Weighted clusters for the spin-1/2 ring-exchange model on the J₁–J₂ square lattice, J = (1, 0.4), K = 1

Spins 1/2 sit on the infinite J₁–J₂ square lattice. Its 2D cell has one site (A), and A(1,0) is A shifted by (1,0) cells. Each cell's four bonds form two symmetry classes:
class 1, J₁ = 1: A–A(1,0), A–A(0,1) (first neighbours, making a connected net)
class 2, J₂ = 0.4: A–A(1,1), A–A(1,−1) (second neighbours, making separate nets)
H = Σ J Sᵢ·Sⱼ + K Σ R counts each bond once, with K = 1 and ħ = 1. Each cell has a term R on the ring A–A(0,1)–A(1,1)–A(1,0). It is the cyclic permutation of the four spins plus its inverse. Bound the ground-state energy per site, e.

Bounds are rounded outwards (lower ones down, upper ones up), and a tiny safety margin can shift even round values. Unless stated otherwise, gaps and percentages come from the printed numbers.

Let c₁, c₂ be the means of ⟨S·S⟩ over each class and r that of ⟨R⟩ over the rings. Then e = 2c₁ + 0.8 c₂ + r. One bond has S·S = −3/4, 1/4 at total spin 0, 1, with levels −0.75, 0.25 in class 1; −0.3, 0.1 in class 2. R lies between −2 and 2. Term by term, e ≥ −2 × 0.75 − 2 × 0.3 − 2 = −4.1000.

Any state bounds e from above. These repeat a unit along the given cell vectors, perhaps with commuting or disjoint gates on top, so that interval arithmetic can evaluate them on the infinite lattice.
optimized unit | repeated by | e ≤
four unentangled spins | (2,0) (0,2) | −0.7 + 10⁻⁶
one 16-site cluster | (4,0) (0,4) | −1.1214
one 16-site cluster joined by three 4-site gates | (4,0) (0,4) | −1.2473

For Anderson's cluster bound, spread one cell's total couplings, 2 for c₁, 0.8 for c₂ and 1 for r, over the matching terms in a cluster, to make an operator W. Averaged over its symmetry copies, ⟨W⟩ = e in the ground state, so e ≥ λ for its lowest eigenvalue λ. The weights can be tuned, and other terms added with weights that cancel over equivalent places, since neither changes that average. These are six of 44 clusters tried with tuned weights, each the best trade-off of bound and simplicity in its size range, except V, picked as a weaker contrast:
I, a class-1 bond with four of its ten neighbours: A, A(1,0), A(0,1), A(0,−1), A(1,1), A(1,−1)
II, a tetrahedron with four of its twelve neighbours: A, A(1,0), A(0,−1), A(1,−1), A(−1,−1), A(0,−2), A(−1,0), A(1,−2)
III, A with its eight neighbours and two further sites: A, A(−1,0), A(1,0), A(0,1), A(0,−1), A(−1,1), A(−1,−1), A(1,1), A(1,−1), A(0,2), A(0,−2)
IV, a tetrahedron with nine of its twelve neighbours: A, A(1,0), A(0,−1), A(1,−1), A(−1,−2), A(−1,−1), A(0,−2), A(−1,0), A(1,−2), A(0,1), A(2,−1), A(2,0), A(1,1)
V, A with its eight neighbours and four further sites: A, A(1,0), A(−1,0), A(0,1), A(0,−1), A(1,1), A(1,−1), A(−1,1), A(−1,−1), A(2,0), A(−2,0), A(0,2), A(0,−2)
VI, a tetrahedron with its twelve neighbours: A, A(1,0), A(0,−1), A(1,−1), A(−1,1), A(2,1), A(−1,−2), A(2,−2), A(−1,0), A(0,1), A(2,0), A(1,1), A(−1,−1), A(0,−2), A(2,−1), A(1,−2)

The table has certified lower bounds on e, with the number of free weights in brackets. The gap is from a row's best bound to the best trial state's energy, relative to 1.4973, that state's depth below the infinite-temperature energy 0.25.
cluster | sites | bonds by class | equal weights | tuned weights | added pair terms | added four-site terms | gap | seconds
I | 6 | 7+4 | −2.4374 | −2.4201 (2) | none free | −2.4201 (3) | 78% | 0.1
II | 8 | 10+7 | −2.1270 | −1.8527 (9) | −1.8411 (12) | −1.6974 (74) | 30% | 0.4
III | 11 | 14+12 | −1.8522 | −1.7542 (6) | −1.7257 (12) | −1.5983 (115) | 23% | 6
IV | 13 | 18+15 | −1.7506 | −1.6231 (20) | −1.6098 (38) | not run | 24% | 5
V | 13 | 16+16 | −1.8081 | −1.7492 (4) | −1.7197 (8) | −1.5669 (85) | 21% | 12
VI | 16 | 24+18 | −1.7365 | −1.5614 (8) | −1.5493 (14) | not run | 20% | 29
On VI, tuned weights close 36% of the gap from −1.7365 and added pair terms 2.5%.

Number the sites of VI from 1 to 16. Each row's terms share its weight evenly.
for | terms | equal weight | mean in a ground state of that W | tuned weight
c₁ | 1–2, 1–3, 2–4, 3–4 | 1/3 | −0.105 | 0.84
c₁ | 1–9, 1–10, 2–11, 2–12, 3–13, 3–14, 4–15, 4–16 | 2/3 | −0.101 | 1.03
c₁ | 5–9, 5–10, 6–11, 6–12, 7–13, 7–14, 8–15, 8–16 | 2/3 | −0.217 | 0.19
c₁ | 9–13, 10–12, 11–15, 14–16 | 1/3 | −0.154 | −0.06
c₂ | 1–4, 2–3 | 4/45 | −0.016 | 0.25
c₂ | 1–5, 2–6, 3–7, 4–8 | 8/45 | −0.087 | 0.33
c₂ | 1–12, 1–13, 2–10, 2–15, 3–9, 3–16, 4–11, 4–14 | 16/45 | −0.128 | 0.36
c₂ | 9–10, 11–12, 13–14, 15–16 | 8/45 | −0.055 | −0.14
r | 3–1–2–4 | 1/9 | −0.500 | 0.22
r | 1–10–12–2, 4–2–11–15, 13–9–1–3, 14–3–4–16 | 4/9 | −1.193 | 0.6
r | 2–12–6–11, 7–13–3–14, 9–5–10–1, 16–4–15–8 | 4/9 | −1.756 | 0.18
Equal weights let r be −1.756 on 2–12–6–11 but −0.500 on the equivalent 3–1–2–4. Tuning gives these two terms the weights 0.045 and 0.22, and both means become −1.226 in a mixture of the tuned W's lowest states. For total Sᶻ = 0, 1, 2, 3, 4, W's lowest levels are −1.5618, −1.5618, −1.5456, −1.4920, −1.4497, and no other sector goes below the least of them. With these rounded weights, interval Cholesky factorization proves W ≥ −1.5618, so e ≥ −1.5618. The table's −1.5614 comes from a separate certificate, with the weights tuned to seven decimals.

That optimum still tells apart operators that the lattice makes equivalent. Added terms equalize the sets (a) and (b) in turn, each the best of up to four tried, using three of the six further free weights.
set | added terms | mean just before its turn | weight
(a) | S·S on 1–6, 1–7, 2–5, 2–8, 3–5, 3–8, 4–6, 4–7 | 0.001 | 0.22
(a) | S·S on 1–15, 1–16, 2–13, 2–14, 3–11, 3–12, 4–9, 4–10 | 0.005 | 0.14
(a) | S·S on 9–12, 9–14, 10–11, 10–13, 11–16, 12–15, 13–16, 14–15 | −0.046 | −0.36
(b) | S·S on 1–11, 1–14, 2–9, 2–16, 3–10, 3–15, 4–12, 4–13 | 0.050 | −0.08
(b) | S·S on 5–12, 5–13, 6–10, 6–15, 7–9, 7–16, 8–11, 8–14 | 0.081 | 0.08
The eleven earlier weights are now 0.94, 0.93, 0.14, −0.01, 0.29, 0.26, 0.37, −0.12, 0.21, 0.58, 0.21. With this rounding, W ≥ −1.5497, so e ≥ −1.5497, a gain of 0.0121. With unrounded weights, the two steps bring 90% and 10% of the gain. The table's −1.5493 comes from a separate certificate, with all 14 free weights tuned to seven decimals.

The best lower bound is the table's entry for VI with added pair terms, whose certificate isn't printed. So −1.5493 ≤ e ≤ −1.2473, which is 0.5473 to 0.8493 below the unentangled state's −0.7. Diagonalizing 16 sites with periods (4,0) (0,4) gives an uncertified −1.4586.
uncertified mean | optimum of cluster VI | best trial state | difference × coefficient in e
c₁ | −0.1243 | −0.0826 | 0.0834
c₂ | −0.1048 | −0.1658 | −0.0488
r | −1.2169 | −0.9495 | 0.2674
The last column adds up to 0.3020, which is cluster VI's gap.

Retuning cluster IV, without added terms, at other values of K gives these bounds, beside its uncertified means:
K | e ≥ | c₁ | c₂ | r
0.25 | −0.6695 | −0.12 | −0.15 | −1.23
0.5 | −0.9833 | −0.12 | −0.14 | −1.27
0.75 | −1.3023 | −0.12 | −0.14 | −1.28
1.25 | −1.9448 | −0.12 | −0.12 | −1.29
1.5 | −2.2670 | −0.12 | −0.12 | −1.29
2 | −2.9120 | −0.12 | −0.11 | −1.29
Used as a trial state at another K, the original ground state has energy e + (r)(K − 1), which can't be below that row's bound. Since e ≤ −1.2473, K = 2 gives r ≥ (−2.9120 + 1.2473)/1 ≥ −1.665 and K = 0.25 gives r ≤ (−0.6695 + 1.2473)/(−0.75) ≤ −0.770.